Temple and Schur bounds for Fe₃V as a sulfide-bridged cubane

Site 1 is Fe³⁺ (s = 5/2); sites 2, 4 are Fe²⁺ (s = 2); site 3 is V³⁺ (s = 1). H = Σ J Sᵢ·Sⱼ over 6 bonds (model values, cm⁻¹):
J = 300 on 1–4
J = 250 on 1–2
J = 200 on 1–3
J = 130 on 3–4
J = 100 on 2–3
J = 50 on 2–4
Bound E(S), the lowest energy of total spin S, and find the ground state's spin.

Bounds are rounded outwards (lower ones down, upper ones up), and the squared elements w and the terms of Schur's sum are rounded up. Errors and differences come from the printed numbers.

With S(…) summing spins, H is H₀ = 50 S₂·S₄ + 100 S(2,4)·S₃ + 250 S₁·S(2,3,4) plus V = −50 S₁·S₃ + 50 S₁·S₄ + 30 S₃·S₄. If S(2,4) and S(2,3,4) have spins a and b, H₀ has Kambe's levels ε = −25 a(a+1) − 75 b(b+1) + 125 S(S+1) − 1493.75. Piece by piece,
  30 S₄·S(1,3) ≥ −30×2×(7/2 + 1) = −270
  −50 S₁·S₃ ≥ −50×(5/2)×1 = −125
  20 S₁·S₄ ≥ −20×2×(5/2 + 1) = −140
Pairs in several pieces get their full J: 30 + 20 = 50 on 1–4. So V ≥ −270 − 125 − 140 = −535.

By Weyl, a sector's nth level is at least its nth ε − 535; ρ is this bound for n = 2. Its first Kambe state has ⟨H⟩ = η ≥ E, where each bond of V adds J × projection factors × the dot product of the groups it joins. V's squared elements w to other states follow from 6j symbols, and only nonzero ones are listed. Temple gives E ≥ η − Σw/(ρ − η) if η < ρ. The Schur complement gives E ≥ L if L < ρ and Σ w/(ε − 535 − L) ≤ η − L.

S = 1/2, 6 multiplets: (a, b) = (4, 3) at ε = −2800, (3, 3) at −2600, (2, 3) at −2450, (3, 2) at −2150, …
  η = −2800 − 50×(−1/4)×(−10) + 50×(5/8)×(−10) + 30×(1/2)×(−5) = −3312.5, and ρ = −3135.
  To (3, 3) at −2600: w = (5×50 − 6×30)²×3/112 = 131.25
  To (3, 2) at −2150: w = 50²×15/28 < 1340
  Temple: E ≥ −3312.5 − 1471.25/177.5 ≥ −3320.79.
  Schur: L = −3315.36 works, as 131.25/180.36 + 1340/630.36 ≤ 0.728 + 2.126 = 2.854 ≤ 2.86.

S = 3/2, 11 multiplets: (a, b) = (4, 4) at ε = −3025, (3, 4) at −2825, (4, 3) at −2425, (3, 3) at −2225, …
  η = −3025 − 50×(1/20)×(−25/2) + 50×(19/40)×(−25/2) + 30×(1/2)×(−1) = −3305.625, and ρ = −3360.
  To (3, 4) at −2825: w = (5×50 − 8×30)²×5/256 < 1.954
  To (4, 3) at −2425: w = (−2×50 − 50)²×75/256 < 6592
  To (3, 3) at −2225: w = 50²×2025/1792 < 2826
  Temple fails, as η ≥ ρ.
  Schur: L = −3360.06 works, as 1.954/0.06 + 6592/400.06 + 2826/600.06 ≤ 32.567 + 16.478 + 4.71 = 53.755 ≤ 54.435.

S = 5/2, 13 multiplets: (a, b) = (4, 5) at ε = −3150, (4, 4) at −2400, (3, 4) at −2200, (4, 3) at −1800, …
  η = −3150 − 50×(1/5)×(−15) + 50×(2/5)×(−15) + 30×(1/2)×4 = −3240, and ρ = −2935.
  To (4, 4) at −2400: w = (−2×50 − 50)²×11/36 = 6875
  To (3, 4) at −2200: w = 50²×55/36 < 3820
  Temple: E ≥ −3240 − 10695/305 ≥ −3275.07.
  Schur: L = −3267.83 works, as 6875/332.83 + 3820/532.83 ≤ 20.657 + 7.17 = 27.827 ≤ 27.83.

Diagonalization certifies −3314.43104 ≤ E(1/2) ≤ −3314.43103. Errors from that upper end, relative to η − E ≈ −3312.5 + 3314.43103 = 1.93103, with Schur and Ritz keeping the lowest Kambe states exactly:
  Weyl: ≥ −3335 (1065%)
  Temple: ≥ −3320.79 (329%)
  1 state: ≥ −3315.36 (48%), ≤ −3312.5 (100%)
  2 states: ≥ −3314.77 (18%), ≤ −3312.75 (87%)
  3 states: ≥ −3314.77 (18%), ≤ −3312.75 (87%)
  5 states: ≥ −3314.43105 (<0.01%), ≤ −3314.43102 (<0.01%)
Second-order perturbation theory, −3312.5 − 131.25/200 − 1340/650 ≈ −3315.22, is too low by 41% of η − E.

For other spins Weyl gives E(7/2) ≥ −2810 from (4, 5), E(9/2) ≥ −1685 from (4, 5), E(11/2) ≥ −310 from (4, 5), and no less for the rest. That leaves S = 1/2 and 3/2 open. With every sector diagonalized, E(3/2) ≤ −3323.489 and any other spin has E ≥ −3314.43104, so 3/2 is lowest, by at least 9.05796 cm⁻¹.